Three different atoms in a one-dimensional trap

Atoms A, B and C of masses 6, 4 and 1 move on a continuous line, each in a harmonic trap with ħ = ω = 1. Pairs repel by gδ(x − x′), with g(AB) = 3, g(AC) = 2 and g(BC) = 1. E is the lowest level of odd parity of the internal motion, without the centre of mass's ½.

Bounds are rounded outwards (lower ones down, upper ones up). Gaps come from the printed numbers.

In mass-scaled coordinates this is a plane oscillator, where a pair of reduced mass μ makes a δ line of strength γ = g√μ: 3√(12/5) = 4.6476 for AB, 2√(6/7) = 1.8516 for AC and 1√(4/5) = 0.89443 for BC. Each ordering fills a wedge of angle φ, with cos²φ = (12/5) × (6/7)/6² = 2/35 (76.17°) for BAC, cos²φ = (12/5) × (4/5)/4² = 3/25 (69.73°) for ABC and cos²φ = (6/7) × (4/5)/1² = 24/35 (34.10°) for ACB. Free levels are 2, 2, 4, 4, 4, 4, 6, 6, …, and hard cores on all three pairs give 1 + 180°/76.17° in BAC, so 2 ≤ E ≤ 3.364.

In the free states with (1, 0) and (0, 1) quanta along and across AB, √π V = 4.6476 × [[1, 0], [0, 0]] + 1.8516 × [[2/35, 0.2321], [0.2321, 33/35]] + 0.89443 × [[3/25, −0.3250], [−0.3250, 22/25]] ≈ [[4.861, 0.139], [0.139, 2.533]], with eigenvalues 2.525 and 4.869, so first order estimates 2 + 2.525/√π = 3.425, beyond even the hard-core value.

Weinstein weakens each line by letting it act on only n Hermite modes. With G their free resolvent, each negative eigenvalue of 1/γ + G(ε) is a level lifted above ε. Take ε = 2.83 and the mode x exp(−x²/2), which leaves 1.33 for the motion across. On one line G = Γ(−0.415)/2Γ(0.085) = −0.1631. Between lines whose directions differ by θ, √π G = Σⱼ C(2j, j) 4⁻ʲ cos²ʲ⁻¹θ (cos²θ − 2j sin²θ)/(2j + 2 − ε):
AB and AC, θ = 76.17°: √(2/35) × [−1/0.83 − (32/35)/1.17 − (39/490)/3.17 − (1/175)/5.17 − 0.000382/7.17 + …], so the whole series gives G = −0.2714
AB and BC, θ = 69.73°: √(3/25) × [−1/0.83 − (41/50)/1.17 − (153/1000)/3.17 − 0.0232/5.17 − 0.00327/7.17 + …], so G = −0.3829
AC and BC, θ = 180° − 34.10°: −√(24/35) × [−1/0.83 + (1/35)/1.17 − (36/245)/3.17 − (216/1225)/5.17 − 0.161/7.17 + …], so G = 0.6191.
On AB, AC and BC, 1/γ + G = [[0.2152 − 0.1631, −0.2714, −0.3829], [−0.2714, 0.5401 − 0.1631, 0.6191], [−0.3829, 0.6191, 1.1180 − 0.1631]], with eigenvalues −0.105, −0.012 and 1.50. Of two free levels under 2.83, none can stay, so E ≥ 2.83. At 2.88, [[0.103, −0.267, −0.376], [−0.267, 0.428, 0.587], [−0.376, 0.587, 1.006]] lifts one of two, too few.

Rayleigh–Ritz with polynomials in each wedge's polar coordinates gives upper bounds. Gaps are relative to the shift from 2, about 0.850.
n | trial functions | lower | upper | gap | time
1 | 6 | 2.83 | 3.04 | 25% | 70 ms
2 | 18 | 2.8488 | 2.8519 | 0.36% | 80 ms
4 | 60 | 2.84977 | 2.84992 | 0.018% | 0.099 s
8 | 126 | 2.849890 | 2.849911 | 0.0025% | 0.16 s
16 | 270 | 2.8499067 | 2.8499101 | 0.00040% | 0.30 s
32 | 432 | 2.84990945 | 2.84991002 | 6.7×10⁻⁵% | 0.89 s
So 2.84990945 ≤ E ≤ 2.84991002. Eight modes give 2.076 without AB (whose trial ⟨V⟩ is 0.006), 2.282 without AC (whose trial ⟨V⟩ is 0.210) and 2.458 without BC (whose trial ⟨V⟩ is 0.242).

The same methods enclose the other low levels of this symmetry.
level | free | bounds (lower at n = 8) | all cores hard
second | 2 | [2.943416, 2.943440] | 1 + 180°/69.73° ≈ 3.581 in ABC
third | 4 | [4.417653, 4.417661] | 3 + 180°/76.17° ≈ 5.363 in BAC
fourth | 4 | [4.806543, 4.806609] | 3 + 180°/69.73° ≈ 5.581 in ABC
fifth | 4 | [4.880883, 4.880964] | 1 + 360°/76.17° ≈ 5.726 in BAC
sixth | 4 | [5.116088, 5.116089] | 1 + 360°/69.73° ≈ 6.163 in ABC

Scaling all couplings:
g(AB), g(AC), g(BC) | lower at n = 16 | upper
0.3, 0.2, 0.1 | 2.1347644 | 2.1347645
1.5, 1, 0.5 | 2.5434743 | 2.5434754
6, 4, 2 | 3.1165771 | 3.1165825
30, 20, 10 | 3.3107287 | 3.3107383